Building the Kantorovich potential of six electrons on 11 sites of a simple cubic lattice

A finite lattice model has six electrons, at most one per site. The sites are A (0,1,0), B (1,1,0), C (0,1,1), D (1,1,1), E (2,1,1), F (2,2,1), G (1,1,2), H (1,2,2), J (2,0,3), K (1,1,3), L (2,1,3). The softened Coulomb pair energy 200/√(r² + 1) is rounded to w = 141, 115, 100, 89, 82, 76, 67, 63, 60, 58, 53, 52 at squared distances r² = 1, 2, 3, 4, 5, 6, 8, 9, 10, 11, 13, 14. The mean occupations are ρ = A 0.2, B 0.4, C 0.6, D 0.8, E 0.8, F 0.6, G 0.8, H 0.8, J 0.2, K 0.4, L 0.4. A plan is a mixture of configurations (lists of occupied sites) with these means, and V is the least mean repulsion of any plan. No quantum state with these occupations has less.

The pair energies are
    B   C   D   E   F   G   H   J   K   L
A 141 141 115  82  76  82  76  52  60  53
B     115 141 115 100  89  82  58  63  60
C         141  89  82 115 100  63  82  67
D             141 115 141 115  76  89  82
E                 141 115 100  82  82  89
F                     100 115  67  76  82
G                         141 100 141 115
H                              76 115 100
J                                 115 141
K                                     141

Given any potential u on the sites, call a configuration's repulsion minus its sum of u its net energy. If c is the lowest of the 462 net energies, averaging gives V ≥ c + Σ u_i ρ_i. Start from the potential of ρ less the one unit of charge nearest the site (its own first), rounded: u = A 413, B 475, C 495, D 606, E 542, F 501, G 593, H 535, J 379, K 468, L 433. The lowest is BCEGHL, with c = 1492 − 475 − 495 − 542 − 593 − 535 − 433 = −1581, so V ≥ −1581 + 3127.2 = 1546.2.

If every lowest configuration has at most k electrons in a set S, but ρ(S) > k, raising u on S by δ gains δ(ρ(S) − k), until a fuller configuration ties. Each step scans many sets for an S with a large gain. It lists the configurations that are lowest, then one that ties with them soonest and its present net energy.
1. S = CDGK has ρ = 2.6 but gets 2 from BCEGHL. BCEFGK has 3 there, at 1505 − 475 − 495 − 542 − 501 − 593 − 468 = −1569, so δ = 12. Now u = (413, 475, 507, 618, 542, 501, 605, 535, 379, 480, 433), c = −1605, V ≥ 1553.4.
2. S = DEH has ρ = 2.4 but gets at most 2 from BCEFGK, BCEGHL. CDEFHK has 3 there, at 1583 − 507 − 618 − 542 − 501 − 535 − 480 = −1600, so δ = 5. Now u = (413, 475, 507, 623, 547, 501, 605, 540, 379, 480, 433), c = −1615, V ≥ 1555.4.
3. S = BD has ρ = 1.2 but gets 1 from BCEGHL, CDEFHK. BDFGHJ has 2 there, at 1516 − 475 − 623 − 501 − 605 − 540 − 379 = −1607, so δ = 8. Now u = (413, 483, 507, 631, 547, 501, 605, 540, 379, 480, 433), c = −1623, V ≥ 1557.
4. S = GK has ρ = 1.2 but gets 1 from BCEGHL, BDFGHJ, CDEFHK. ADEFGK has 2 there, at 1556 − 413 − 631 − 547 − 501 − 605 − 480 = −1621, so δ = 2. Now u = (413, 483, 507, 631, 547, 501, 607, 540, 379, 482, 433), c = −1625, V ≥ 1557.4.
5. S = DL has ρ = 1.2 but gets 1 from ADEFGK, ADEGHK, BCEGHL, BDFGHJ, CDEFGK, CDEFHK. ADEGHL has 2 there, at 1547 − 413 − 631 − 547 − 607 − 540 − 433 = −1624, so δ = 1. Now u = (413, 483, 507, 632, 547, 501, 607, 540, 379, 482, 434), c = −1626, V ≥ 1557.6.

The lowest configurations can now be mixed into ρ, and such a plan attains the bound:
probability | configuration | repulsion | sum of u
0.2 | ADEGHL | 1547 | 3173
0.2 | BCEGHL | 1492 | 3118
0.2 | BDFGHJ | 1516 | 3142
0.2 | CDEFGK | 1650 | 3276
0.2 | CDEFHK | 1583 | 3209
Hence V = 0.2·1547 + 0.2·1492 + 0.2·1516 + 0.2·1650 + 0.2·1583 = 1557.6, which is 157.24 below the mean field, Σ_{i<j} w_ij ρ_i ρ_j = 1714.84. Relative to that 157.24, the gap was 7.3% initially, 2.7% after step 1, 0.38% after step 3 and 0.13% after step 4.

An error in the potential leaves the bound valid, at this price:
change | a lowest configuration | change in c | change in Σ u_i ρ_i | loss
u_D + 5 | ADEFGK | −5 | 4 | 1
u_D − 5 | BCEGHL | 0 | −4 | 4
u_G + 5 | ADEFGK | −5 | 4 | 1
u_G − 5 | CDEFHK | 0 | −4 | 4
u_C + 5 | BCEGHL | −5 | 3 | 2
u_C − 5 | ADEFGK | 0 | −3 | 3
u_B + 5 | BCEGHL | −5 | 2 | 3
u_B − 5 | ADEFGK | 0 | −2 | 2